H in a slab of width 6.5 and in a magnetic field of 2: a lower bound from the local energy, built term by term

An electron moves at distance r from a nucleus of charge 1 fixed at the origin. A magnetic field of strength 2 is parallel to z. In the symmetric gauge, and with spin left out, it adds 2²/8 times the squared distance from the axis. A hard wall confines it to −1.5 ≤ z ≤ 5. E is the lowest level with angular momentum 0 about the z axis. In atomic units
  H = −∇²/2 + V, with V = (r² − z²)/2 − 1/r.
A large variational calculation gives E ≈ 0.05286 (computed). The task is to prove a lower bound without a basis set.

The configurations are |z| ≤ r with −1.5 ≤ z ≤ 5. The lowest state is unique and has no nodes, so it is a function of r and z. With Δ = ∇²,
  |∇r|² = 1, |∇z|² = 1, ∇r·∇z = z/r, Δr = 2/r, Δz = 0.

The local energy of φ = exp(−S) is
  W = Hφ/φ = V + ΔS/2 − |∇S|²/2.
For any state ψ of this form, integration by parts gives ⟨ψ|H − W|ψ⟩ = ∫|∇ψ − ψ∇φ/φ|²/2 ≥ 0, so E ≥ inf W (Barta's inequality). Here S must be finite inside the region. It may have cusps, but no kink across a surface, which would add a delta function to W. W is concave in the coefficients of S, so optimizing them is a convex problem with one constraint for each configuration, and only a few constraints are active. Adding a multiple of f to S changes W at the rate Δf/2 − ∇S·∇f. It can raise the best bound by at most its coefficient times the sum of these rates, weighted by the active constraints' Lagrange multipliers. Limits are for ε → 0⁺. Where W diverges, the constraint is that its leading coefficient is not negative, and the rates are those of that coefficient. The rates use the printed coefficients. Multipliers and optimized values are only computed. The multipliers add up to 1, apart from those where W diverges, and negligible ones are left out. “Proved” means that W ≥ the bound, with its denominators cleared, was verified rigorously for all configurations by Bernstein subdivision. Proved bounds are rounded down, and the gaps and their percentages come from the bounds and E as printed.

Start with S = αr + βz + γ ln(1.5 + z) + δ ln(5 − z), for which
  W = (α − 1)/r + (r² − z²)/2 − α²/2 − γ/(2(1.5 + z)²) − δ/(2(5 − z)²) − (β + γ/(1.5 + z) − δ/(5 − z))²/2 − αz(β + γ/(1.5 + z) − δ/(5 − z))/r.
With δ = 0, γ = 0, β = 0 and α = 1, E ≥ −0.5 is proved, which leaves a gap of 0.55 to the computed E.
At the optimum, the active constraints are:
  (1) r = 4, z = 4 (along +z): multiplier 0.37
  (2) r = 0.5, z = −0.5 (along −z): multiplier 0.27
  (3) r = 1, z = −1 (along −z): multiplier 0.23
  (4) r = 1, z = 1 (along +z): multiplier 0.13
  (5) r = 5, z = 5 − ε (at the wall, along +z): ε²W → −δ²/2 − δ/2, multiplier 0.23
Constraint (1) lies on r = z, where
  W = (α − 1)/z − γ/(2(1.5 + z)²) − δ/(2(5 − z)²) − (α + β + γ/(1.5 + z) − δ/(5 − z))²/2.

Each new term comes from a scan of simple ones, with constants sized from the variational wave function. Every candidate in turn is added, with all the coefficients roughly optimized, and one is picked by how much of the gap it closes, with a penalty for a long Δf. The other candidates shown are sampled afterwards, favouring those that gain, but leaving out any that beat it or nearly tie. Pairs of the candidates shown are tried too, though some may be skipped. A pair is kept only if it looks clearly better than those tried that include the term picked and have no tiny coefficient. The search also tries dropping a term that it added earlier, or changing any constant in it. These tries are reported only when they are adopted.

Round 1. About 80 candidates are tried for a term ηf, including these:
  f = r², Δf = 6.
  f = z²/(3 + r), Δf = 2/(3 + r) − 6z²/(r(3 + r)²) + 2z²/(3 + r)³.
  f = r² − z², Δf = 4.
  f = r²/(1 + r), Δf = 6/(1 + r) − 6r/(1 + r)² + 2r²/(1 + r)³.
  f = z³/(1 + r)², Δf = 6z/(1 + r)² − 16z³/(r(1 + r)³) + 6z³/(1 + r)⁴.
With all the coefficients optimized again:
  f | rates at (1), (2), (3), (4), (5) | weighted sum | best η | bound
  r² | −5, 2, 1, 1, 0 | −0.95 | no gain (meaning under about 1% of what is left to gain)
  z²/(3 + r) | −0.87, −0.096, −0.36, −0.36, 0 | −0.48 | −0.94 | −0.26
  r² − z² | 2, 2, 2, 2, 0 | 2 | 0.30 | −0.06
  r²/(1 + r) | −0.712, 0.852, 0.125, 0.125, 0 | 0.012 | no gain
  z³/(1 + r)² | −1.1, 0.11, 0.56, −0.56, 0 | −0.32 | −0.12 | −0.49
Keep r² − z², so that S = αr + βz + γ ln(1.5 + z) + δ ln(5 − z) + η(r² − z²).
With η = 0.3, δ = −0.006, γ = −0.58, β = 0.253 and α = 1, E ≥ −0.063 is proved, which leaves a gap of 0.12.
At the optimum, the active constraints are:
  (1) r = 0.92, z = −0.03 (at 92° to +z): multiplier 0.4
  (2) r = 0.93, z = 0 (at 90° to +z): multiplier 0.29
  (3) r = 4.52, z = 4.52 (along +z): multiplier 0.22
  (4) r = 0.93, z = −0.93 (along −z): multiplier 0.09
  (5) r = ε, z = 0 (at the origin, at 90° to +z): εW → α − 1, multiplier 0.6
Constraint (2) lies on z = 0, where
  W = (α − 1)/r − 2γ/9 − δ/50 + 2η − (β + 2γ/3 − δ/5)²/2 + r²/2 − (α + 2ηr)²/2.

Round 2. About 70 candidates are tried for a term ζf, including these:
  f = z²/(3 + r²), Δf = 2/(3 + r²) − 14z²/(3 + r²)² + 8r²z²/(3 + r²)³.
  f = (r² − z²)/(3 + r²), Δf = 4/(3 + r²) − 14r²/(3 + r²)² + 14z²/(3 + r²)² + 8r⁴/(3 + r²)³ − 8r²z²/(3 + r²)³.
  f = ln(0.3 + r), Δf = 2/(r(0.3 + r)) − 1/(0.3 + r)².
  f = z(r² − z²)/(3 + r)², Δf = 4z/(3 + r)² − 16rz/(3 + r)³ + 16z³/(r(3 + r)³) + 6r²z/(3 + r)⁴ − 6z³/(3 + r)⁴.
  f = r(r² − z²)/(3 + r), Δf = 10r/(3 + r) − 6z²/(r(3 + r)) − 8r²/(3 + r)² + 8z²/(3 + r)² + 2r³/(3 + r)³ − 2rz²/(3 + r)³.
  f = z²/(3 + r).
  f = z²/(0.3 + r), Δf = 2/(0.3 + r) − 6z²/(r(0.3 + r)²) + 2z²/(0.3 + r)³.
With all the coefficients optimized again:
  f | rates at (1), (2), (3), (4), (5) | weighted sum | best ζ | bound
  z²/(3 + r²) | 0.26, 0.26, −0.15, −0.75, 0 | 0.079 | 0.17 | −0.051
  (r² − z²)/(3 + r²) | −0.41, −0.42, 0.085, 0.52, 0 | −0.22 | −0.37 | 0.000
  ln(0.3 + r) | −0.72, −0.72, −0.22, −0.89, 3.3 | 1.4 | 0.069 | −0.022
  z(r² − z²)/(3 + r)² | 0.013, 0.0074, 0.16, −0.12, 0 | 0.032 | 0.14 | −0.059
  r(r² − z²)/(3 + r) | 0.039, 0.025, 1.2, 0.47, 0 | 0.33 | 0.25 | −0.006
  z²/(3 + r) | 0.25, 0.25, −1.0, −0.65, 0 | −0.11 | −0.17 | −0.052
  z²/(0.3 + r) | 0.811, 0.813, −1.36, −2.22, 0 | 0.061 | no gain
Keep (r² − z²)/(3 + r²), so that S = αr + βz + γ ln(1.5 + z) + δ ln(5 − z) + η(r² − z²) + ζ(r² − z²)/(3 + r²).
With ζ = −0.36, η = 0.364, δ = 0, γ = −0.49, β = 0.267 and α = 1, E ≥ −0.002 is proved, which leaves a gap of 0.055.
At the optimum, the active constraints are:
  (1) r = 1.43, z = 0.68 (at 62° to +z): multiplier 0.39
  (2) r = 0.5, z = 0.05 (at 84° to +z): multiplier 0.26
  (3) r = 0.67, z = −0.67 (along −z): multiplier 0.26
  (4) r = 4.52, z = 4.52 (along +z): multiplier 0.09
  (5) r = ε, z = 0 (at the origin, at 90° to +z): εW → α − 1, multiplier 0.26
Constraint (3) lies on r = −z, where
  W = (1 − α)/z + 2η + 2ζ/(3 + z²) − γ/(2(1.5 + z)²) − δ/(2(5 − z)²) − (α − β − γ/(1.5 + z) + δ/(5 − z))²/2.

Round 3. About 70 candidates are tried for a term κf, including these:
  f = ln(3 + r + z), Δf = 6/(r(3 + r + z)²).
  f = ln(1 + r + z), Δf = 2/(r(1 + r + z)²).
  f = (r² − z²)/(1 + r²), Δf = 4/(1 + r²) − 14r²/(1 + r²)² + 14z²/(1 + r²)² + 8r⁴/(1 + r²)³ − 8r²z²/(1 + r²)³.
  f = z²/(3 + r).
With all the coefficients optimized again:
  f | rates at (1), (2), (3), (4), (5) | weighted sum | best κ | bound
  ln(3 + r + z) | −0.37, 0.11, 0.50, −0.19, 0.33 | 0.083 | 0.26 | 0.008
  ln(1 + r + z) | −0.66, −0.010, 1.5, −0.23, 1 | 0.37 | 0.054 | 0.009
  (r² − z²)/(1 + r²) | −0.62, −0.18, 1.4, 0.093, 0 | 0.084 | no gain
  z²/(3 + r) | 0.054, 0.28, −0.31, −1.1, 0 | −0.086 | −0.15 | 0.006
Keep ln(1 + r + z), so that S = αr + βz + γ ln(1.5 + z) + δ ln(5 − z) + η(r² − z²) + ζ(r² − z²)/(3 + r²) + κ ln(1 + r + z).
With κ = 0.05, ζ = −0.32, η = 0.37, δ = 0, γ = −0.66, β = 0.33 and α = 0.952, E ≥ 0.007 is proved, which leaves a gap of 0.046.
At the optimum, the active constraints are:
  (1) r = 0.49, z = 0.13 (at 75° to +z): multiplier 0.49
  (2) r = 1.46, z = 0.65 (at 64° to +z): multiplier 0.32
  (3) r = 0.94, z = −0.94 (along −z): multiplier 0.16
  (4) r = 4.48, z = 4.48 (along +z): multiplier 0.03
  (5) r = ε, z = 0 (at the origin, at 90° to +z): εW → α + κ − 1, multiplier 0.091

Round 4. About 70 candidates are tried for a term νf, including these:
  f = z⁴, Δf = 12z².
  f = z³/(1 + r)³, Δf = 6z/(1 + r)³ − 24z³/(r(1 + r)⁴) + 12z³/(1 + r)⁵.
  f = rz, Δf = 4z/r.
  f = z²/r, Δf = 2/r − 4z²/r³.
With all the coefficients optimized again:
  f | rates at (1), (2), (3), (4), (5) | weighted sum | best ν | bound
  z⁴ | 0.099, 2.0, −0.68, −300, 0 | −8.4 | −0.0023 | 0.013
  z³/(1 + r)³ | 0.11, 0.085, 0.52, −0.16, 0 | 0.16 | 0.13 | 0.019
  rz | 0.26, −0.98, 1.4, −8.6, 0 | −0.22 | no gain
  z²/r | 1.7, 0.32, −2.9, −1.4, 1 | 0.52 | 0.0037 | 0.010
Keep z³/(1 + r)³, so that S = αr + βz + γ ln(1.5 + z) + δ ln(5 − z) + η(r² − z²) + ζ(r² − z²)/(3 + r²) + κ ln(1 + r + z) + νz³/(1 + r)³.
With ν = 0.13, κ = 0.1, ζ = −0.27, η = 0.378, δ = 0, γ = −0.8, β = 0.374 and α = 0.903, E ≥ 0.017 is proved, which leaves a gap of 0.036.

So far, S = 0.903r + 0.374z − 0.8 ln(1.5 + z) + 0.378(r² − z²) − 0.27(r² − z²)/(3 + r²) + 0.1 ln(1 + r + z) + 0.13z³/(1 + r)³
gives E ≥ 0.017. The gap is 6.5% of the first one. Optimized, all the terms give 0.019, and leaving out one that was added earlier would give:
  without r² − z²: −0.29
  without (r² − z²)/(3 + r²): −0.029
  without ln(1 + r + z): 0.001

The search went further. Those steps are left out, as each gained little or was not proved, but they did lead to a better bound. The best one proved is E ≥ 0.023, which leaves a gap of 0.030, and comes from
  S = 0.897r + 0.318z − 0.83 ln(1.5 + z) − 0.3 ln(5 − z) + 0.38(r² − z²) − 0.3(r² − z²)/(3 + r²) + 0.12 ln(1 + r + z) + 0.15z³/(1 + r)³ − 0.02z⁴/(0.3 + r)².